A particle in a floor plan of twelve rectangles

· · · A ·
· B C D E
F G H I ·
J K · · ·
· L · · ·

The columns are 1, 4, 1, 3 and 1 wide, and the rows, from the top, 2, 4, 2, 3 and 1 high. Bound the lowest eigenvalue λ of the continuum −∇² in the lettered region, with ψ = 0 on its walls. Where is the coarse lower bound's slack?

Bounds are rounded outwards (lower ones down, upper ones up). Gaps come from the printed bounds.

Enlarging the region lowers λ, so the enclosing 10×12 box gives λ ≥ π²(1/100 + 1/144) ≥ 0.1672. Rounding it into a disc of the same area 79 also lowers it (Faber–Krahn), so λ ≥ 2.4048²π/79 ≥ 0.2299. Along a wall-to-wall chord of length ℓ, the kinetic energy is at least π²/ℓ² per unit probability. Summed over the axis-parallel chords through a point, 1/ℓ² is 1/100 + 1/81 = 181/8100 in B and G; 1/81 + 1/64 = 145/5184 in D and I; 1/81 + 1/36 = 13/324 in C and H; 1/100 + 1/25 = 1/20 in K; 1/81 + 1/25 = 106/2025 in F; 1/100 + 1/16 = 29/400 in L; and no less in A, E and J. So λ ≥ 181π²/8100 ≥ 0.2205.

The inscribed 8×6 rectangle BCDGHI gives λ ≤ 25π²/576 ≤ 0.4284. A better trial state mixes the normalized ground states of three rectangles, each extended by zero: u₁ on BCDGHI (8×6, level 0.4284), u₂ on BGKL (4×10, level 0.7156) and u₃ on FGJK (5×5, level 0.7896). Where they overlap, (∫uᵢuⱼ, ∫∇uᵢ·∇uⱼ) is (0.439, 0.112) for u₁u₂; (0.0730, −0.0739) for u₁u₃; (0.703, 0.347) for u₂u₃. These are rounded to the safe side, and ψ = 10u₁ + u₂ + 2u₃ has ∫ψ² ≥ 119.512 and ∫|∇ψ|² ≤ 47.386, so λ ≤ 0.3965.

Hersch's method gives each shared edge its own number p, and adds p∫ψ² over that edge to the energy on one side and −p∫ψ² on the other, which changes nothing in total. Each rectangle then separates into intervals with these Robin coefficients at their ends (∞ at walls), and λ is at least the lowest rectangle's level. The table gives each interval's two coefficients and its ground state, with rounded constants and coordinates measured within the rectangle, and adds up the exact levels, each rounded down.

rectangle | x ends: ground state | y ends: ground state | level ≥
A | (∞, ∞): sin(πx/3) | (−0.93, ∞): sinh(0.876(2−y)) | 1.096 − 0.767 = 0.329
B | (∞, −0.01): sin(0.386x) | (0.03, ∞): sin(0.411(4−y)) | 0.149 + 0.168 = 0.317
C | (0.01, 0.07): cos(0.280x − 0.036) | (0.2, ∞): sin(0.490(4−y)) | 0.078 + 0.239 = 0.317
D | (−0.07, 1.09): sin(0.354(3−x) + 0.31) | (0.33, 0.93): sin(0.442(4−y) + 0.44) | 0.125 + 0.195 = 0.320
E | (−1.09, ∞): sinh(0.524(1−x)) | (∞, ∞): sin(πy/4) | −0.275 + 0.616 = 0.341
F | (∞, −1.14): sinh(0.657x) | (0.15, ∞): sin(0.871(2−y)) | −0.432 + 0.758 = 0.326
G | (1.14, 0.26): sin(0.436x + 0.37) | (0.36, −0.03): cos(0.354y − 0.79) | 0.189 + 0.125 = 0.314
H | (−0.26, 0.25): cosh(0.274(1−x) + 1.5) | (∞, −0.2): sin(0.632y) | −0.076 + 0.399 = 0.323
I | (−0.25, ∞): sin(0.282(3−x)) | (∞, −0.33): sin(0.488y) | 0.079 + 0.238 = 0.317
J | (∞, −0.94): sin(0.422x) | (∞, −0.15): sin(0.405y) | 0.177 + 0.164 = 0.341
K | (0.94, ∞): sin(0.637(4−x)) | (1.09, −0.36): sinh(0.297y + 0.28) | 0.405 − 0.088 = 0.317
L | (∞, ∞): sin(πx/4) | (∞, −1.09): sinh(0.524y) | 0.616 − 0.275 = 0.341

Hence λ ≥ 0.314, set by G. Subdividing tightens this. Each row below uses the optimal p on its grid for the lower bound, and Rayleigh–Ritz with piecewise biquadratic functions for the upper one. Graded parts grow as 1:3:5:… from both ends.

parts per side | numbers p | functions | lower | upper | gap/upper | time
1 | 14 | 29 | 0.318 | 0.358 | 11% | 9 ms
2 equal | 76 | 153 | 0.332 | 0.353 | 5.9% | 20 ms
4 equal | 344 | 689 | 0.3412 | 0.3510 | 2.8% | 40 ms
8 equal | 1456 | 2913 | 0.3459 | 0.3502 | 1.2% | 0.1 s
8 graded | 1456 | 2913 | 0.3475 | 0.3498 | 0.66% | 0.1 s
16 graded | 5984 | 11969 | 0.34909 | 0.34973 | 0.18% | 0.7 s

The certificate's 0.314 closes 70% of the gap between Faber–Krahn's 0.2299 and the upper bound 0.34973.

With undivided rectangles, the best p makes all 12 levels equal, and their Lagrange multipliers act as probabilities. On the best trial state the 12 inequalities have a total slack of 0.34973 − 0.318 ≈ 0.032. The shares, uncertified, are:

rectangle | multiplier | trial probability | slack
B | 27.2% | 31.1% | 7.8%
D | 21.7% | 21.9% | 24.6%
G | 21.0% | 18.5% | 47.1%
C | 13.4% | 14.2% | 3.0%
K | 7.2% | 5.2% | 8.1%
I | 3.6% | 4.1% | 1.8%
H | 4.2% | 4.0% | 3.4%
A | 0.6% | 0.3% | 1.5%
E | 0.4% | 0.3% | 1.3%
F | 0.3% | 0.2% | 1.2%
the other two together | 0.4% | 0.2% | 0.2%